Stability against breakup of charges (+3, −1, −1, −2) of masses (5, 1, 1, 1)

Four point charges move in continuous three-dimensional space, with H = Σ pᵢ²/2mᵢ + Σᵢ<ⱼ qᵢqⱼ/rᵢⱼ and ħ = 1. Particles 1 to 4 have charges +3, −1, −1, −2 and masses 5, 1, 1, 1. E is the bottom of the spectrum, at zero total momentum, with identical particles symmetric in space. Labels such as 12 name groups of particles. Is there a bound state, and by how much?

All bounds are rounded outwards (lower ones down, upper ones up). Percentages come from the printed numbers and, except the first trial function's, are rounded down.

By the HVZ theorem the continuum starts at the lowest breakup into two fragments. A trial energy proves binding only against lower bounds on those. A fragment with no attraction counts as 0, and a pair with attraction −g/r and ν = 1/mᵢ + 1/mⱼ has −g²/(2ν). Triples are bounded below by a verified local energy (Barta) or by their pairs. Upper bounds come from Gaussians or from their own breakups. Rounded outwards:
12, 13: g = 3, ν = 1.2, energy −3.75
14: g = 6, ν = 1.2, energy −15
123: [−6.0664, −6.0556], at least 61% below its pair 12
124, 134: [−15.5887, −15.5468], at least 3.6% below its pair 14

The breakups, up to symmetry, are:
fragments | their charges | energy
124 + 3 | 0, −1 | [−15.5887, −15.5468]
14 + 23 | +1, −2 | −15
123 + 4 | +1, −2 | [−6.0664, −6.0556]
12 + 34 | +2, −3 | −3.75
234 + 1 | −4, +3 | 0
The lowest is 124 + 3.

A first trial function is exp(−Σ aᵢⱼrᵢⱼ²), with a₁₂ = a₁₃ = 0.092, a₁₄ = 7.1 and the rest zero. Its kinetic energy is (3/2)Σaν ≈ (3/2)(2 × 0.092 × 1.2 + 7.1 × 1.2) ≈ 13.11. Each ⟨1/r⟩ is √(8/(πΩ)), where Ω is the pair's resistance in a network of conductances aᵢⱼ: Ω₁₂ = Ω₁₃ = 10.87, Ω₁₄ = 0.1408, Ω₂₃ = 21.74, Ω₂₄ = Ω₃₄ = 11.01. The potential energy is −6 × 0.4840 − 6 × 4.253 + 0.3422 + 4 × 0.4809 ≈ −26.16. The total, about −13.05, is 16% short of −15.5887.

Sums of such Gaussians, symmetrized and with every aᵢⱼ locally optimized as a random search adds terms, under a growing cap on their widths, give in ball arithmetic the upper bounds U. Margins are relative, and rounded down.
Gaussians | U | margin below −15.5887 | below −15.5468 (no proof) | seconds
1 | −13.12 | −15.9% | −15.7% | 0.04
3 | −15.30 | −1.86% | −1.59% | 0.1
8 | −15.51 | −0.505% | −0.237% | 0.4
20 | −15.5578 | −0.199% | 0.0707% | 1.1
60 | −15.5725 | −0.104% | 0.165% | 3.0
200 | −15.5739 | −0.0950% | 0.174% | 13

The best U is 0.027 below the fragments' own upper bound, but two upper bounds prove nothing. Binding stays unproved until 124 + 3 can be shown to lie above −15.5739. A separate splitting of H into triples gives E ≥ −15.718, so the binding energy is at most 0.172.

In the last trial state (⟨1/r⟩ is rounded so as to raise the energy, and ⟨r⟩ is uncertified):
pairs | qᵢqⱼ | ⟨1/r⟩ | ⟨r⟩ | ⟨r⟩ of the pair alone
12, 13 | −3 | 0.77248 | 2.68 | 0.600
14 | −6 | 4.9469 | 0.305 | 0.300
23 | +1 | 0.32905 | 4.34 | –
24, 34 | +2 | 0.70985 | 2.71 | –